Five s and d bosons between the U(5) and SU(3) limits: the lowest L = 0 level

In the interacting boson model of a nucleus, five bosons occupy one s and five d states. With n_d the number of d bosons, d̃_m = (−1)^m d_(−m) and T_k = [d† × d̃] coupled to rank k,
H = 10 n_d − Q·Q + 5 T₄·T₄, Q = d†s + s†d̃ − (√7/2) T₂,
in units of the quadrupole strength. Bound E, the lowest energy with angular momentum L = 0.

After allowing for any numerical error, bounds are rounded outwards (lower ones down, upper ones up), and gaps come from the printed numbers. In the pair matrices, diagonal elements are rounded down, and the others away from zero.

Q is a generator of SU(3), and Q·Q = C/2 − 3L(L + 1)/8, with the Casimir C = λ² + μ² + λμ + 3λ + 3μ. Also T₄·T₄ = 18n_d(n_d + 5)/35 − [3τ(τ + 3) + L(L + 1)]/14, with τ the d bosons' seniority. So at L = 0, H = f − 0.5 C, with f = (160/7) n_d + (18/7) n_d² − (15/14) τ(τ + 3), and E is at least the sum of the parts' minima. This L allows τ = 0, 3 with n_d = τ, τ + 2, …, and f is least at n_d = 0, τ = 0. With C ≤ 10·13 (at λ = 10, μ = 0), E ≥ 0 − 65 ≥ −65.00.

H is also a sum over 10 pairs, once one-body terms are shared among 4 partners. On the pair states (s², d²) of spin 0, (sd, d²) of spin 2 and d² of spin 4, the pair Hamiltonian, rounded so that its lowest eigenvalues can only fall, is [−2.5, −4.4722; −4.4722, 22.625], [0.8125, 3.7417; 3.7417, 14.0178] and 7.2678, with lowest eigenvalues ≥ −3.2724, −0.1741 and 7.2678. So E ≥ 10·(−3.2724) ≥ −32.73. Fixing ⟨L·L⟩ = 0 gives −30.86. That optimum is no state, since its unrounded moments give ⟨T₃·T₃⟩ ≈ −0.23.

Squares of one-body operators can't be negative, so they can be subtracted from H first, as can any multiple of L·L, which vanishes in this sector. The best choice, rounded, is O₁†·O₁ + 0.852 L·L, with O₁ = −0.21 d†s + 1.2 s†d̃ + 0.26 (√7/2) T₂. The pair matrices become [−2.6103, −3.3452; −3.3452, 29.2772], [−2.3943, 3.2602; 3.2602, 15.8454] and −2.9509, with lowest eigenvalues ≥ −2.9575, −2.9596 and −2.9509. So E ≥ 10·(−2.9596) ≥ −29.60. Unrounded, the bound is −29.58. Reoptimized, it falls to −30.05 without the squares of rank 2, while any other one kind can be left out to these digits.

The lowest L = 0 states of the three symmetry limits, and diagonalization (30 states), give upper bounds. The relaxations' moments are uncertified.
source | bound on E | ⟨n_d⟩ | ⟨n_d²⟩ | ⟨Q·Q⟩ | ⟨T₄·T₄⟩
U(5) vibrator | ≤ −24.99 | 0 | 0 | 25.00 | 0
O(6) γ-soft rotor | ≤ −2.09 | 1.67 | 4.33 | 51.33 | 6.51
SU(3) rotor | ≤ 23.41 | 2.96 | 10.16 | 65.00 | 11.76
diagonalization | ≤ −29.52 | 0.20 | 0.44 | 35.23 | 0.73
with squares (40 ms) | ≥ −29.58 | 0.21 | 0.46 | 35.44 | 0.76
pairs and L·L (20 ms) | ≥ −30.86 | 0.15 | 0.75 | 36.73 | 0.87
So −29.58 ≤ E ≤ −29.52, with the lower bound from the unrounded squares, which aren't printed. Relative to the quadrupole energy 35.23, the gaps are 101% for the separate Casimirs, 3.8% for pairs with ⟨L·L⟩ fixed and 0.17% with squares.

Two lower bounds and the upper bound, for even L up to 8:
L | Casimirs | with squares | E ≤
0 | −65.00 | −29.58 | −29.52
2 | −43.75 | −24.40 | −17.47
4 | −19.36 | −12.03 | −1.41
6 | 8.17 | 8.67 | 18.95
8 | 38.85 | 36.91 | 43.65
E(2) − E(0) lies between 5.12 and 12.11, and the ratio [E(4) − E(0)]/[E(2) − E(0)] between 1.44 and 5.50.